Heat-bath dynamics of sequences of 4 letters with forbidden neighbours

Each site of an infinite chain holds one of a, b, c, d. There may be no string ad, bc, cb, cc, cd, da, dc or dd. All allowed configurations have equal weight. At rate 1 each site is redrawn given all the others. Bound the generator's gap Δ in equilibrium.

All bounds are rounded outwards (lower ones down, upper ones up). The percentage width comes from the printed bounds, as does the percentage after “at least”, which is rounded down.

Minus the generator is H = Σhᵢ, with projectors hᵢ = 1 − (conditional average over site i). In each context, with a dot for that site, the odds of a:b:c:d are
1:1:1:0 in a·a
1:1:0:0 in a·b b·a
1:1:0:1 in b·b
Elsewhere its value is forced.
The moves connect all fillings of 3 or more sites, so only constants are invariant.

H² is H plus anticommutators, and only nearby ones can be negative. They obey {hᵢ,hⱼ} ≥ −c(hᵢ + hⱼ), with c the largest canonical correlation below 1 between the two sites, given the rest. The leading cases, one for each nonzero value:
context | joint weights | c²
a··a | [[1,1,1,0], [1,1,0,0], [1,0,0,0], [0,0,0,0]] | (9x − 1)(4x − 1) = 0, x = 1/4
So c ≤ 1/2: H² ≥ (1 − 2c)H just fails.

The transfer matrix on a, b, c, d is [[1,1,1,0], [1,1,0,1], [1,0,0,0], [0,1,0,0]]. From (x + 1)(x − 1)(x² − 2x − 1) = 0 its top eigenvalue is 1 + √2, with eigenvector (1, 1, 0.4142, 0.4142). Unrounded, these give P(aa) = 0.177, P(ab) = 0.177, P(ac) = 0.073, P(ba) = 0.177, P(bb) = 0.177, P(bd) = 0.073, P(ca) = 0.073, P(db) = 0.073.

Upper bounds. A test function Σₓe^(ikx)uₓ gives Δ ≤ f/S, its Dirichlet form over its variance, per site. Below, [w] is 1 where the string w occurs and 0 elsewhere. For u = [a] − [c] at k = π, f sums probability × rate × |change|² over one direction of each move that contributes: (c→a) 0.0732 × 1/3 × 4; (c→b) 0.0732 × 1/3 × 1; (d→a) 0.0732 × 1/3 × 1; a(b→a)a 0.0732 × 1/3 × 1; a(b→a)b 0.0732 × 1/2 × 1; b(b→a)a 0.0732 × 1/2 × 1; b(b→a)b 0.0732 × 1/3 × 1. S is the Fourier sum of the covariances at all distances, and both come from unrounded values. The best few distinct bounds from each length of string, with k the best multiple of π/2 or π/3 for each u:
u | mean | covariance at distance 0, 1, … | k | S | f | Δ ≤
[a] − [b] | 0 | 0.854, 0, 0.146 | 0 | 1.207 | 0.5858 | 0.486
[a] − [c] | 0.354 | 0.375, −0.0947, 0.0466 | π | 0.707 | 0.268 | 0.380
[a] − [d] | 0.354 | 0.375, 0.0518, 0.0466 | 0 | 0.6187 | 0.2685 | 0.434
[c] − [d] | 0 | 0.146, 0, 0.0251 | 0 | 0.207 | 0.0976 | 0.472
[aa] | 0.177 | 0.146, 0.0420, −0.000920 | 2π/3 | 0.116 | 0.122 | 1.06
[ac] | 0.0732 | 0.0679, −0.00536, 0.00720 | π | 0.0960 | 0.0488 | 0.509
Optimizing u on 2, 3, 4, 5 sites (4, 12, 28, 68 parameters, 0.08 s) gives Δ ≤ 0.2802, 0.27140, 0.27086, 0.27081 at k = 0.

Lower bounds. Let εₘ be the least nonzero level of m consecutive terms with the worst fixed boundary. Terms more than 1 apart commute, so their products are ≥ 0, and ‖h‖ ≤ 1. Squaring the block and adding its translates, as Knabe did, then gives Δ ≥ (mεₘ − 1)/(m − 1). Gosset and Mozgunov's weights j(m + 1 − j) on the terms give (28/27)(ε₆ − 3/28) at m = 6. A semidefinite program also finds a γ for which H² − γH splits into positive m-term pieces and positive distant products, so Δ ≥ γ.
m | largest matrix | εₘ ≥ | that boundary | Knabe | Gosset–Mozgunov | unknowns in the program | γ | seconds
2 | 6 | 1/2 | a…a | none | none | 8 | none | 0.02
3 | 15 | 0.4226 | a…b | 0.1339 | 0.170 | 76 | 0.232 | 0.1
4 | 35 | 0.3741 | a…a | 0.165 | 0.207 | 520 | 0.2657 | 0.3
5 | 85 | 0.3443 | a…b | 0.180 | 0.220 | 3224 | 0.27040 | 9.6
6 | 204 | 0.3273 | a…a | 0.192 | 0.228 | – | not run | 0.1

So 0.27040 ≤ Δ ≤ 0.27081, a width of 0.15% of the upper bound. The level ε₆ exceeds Δ by at least 20%.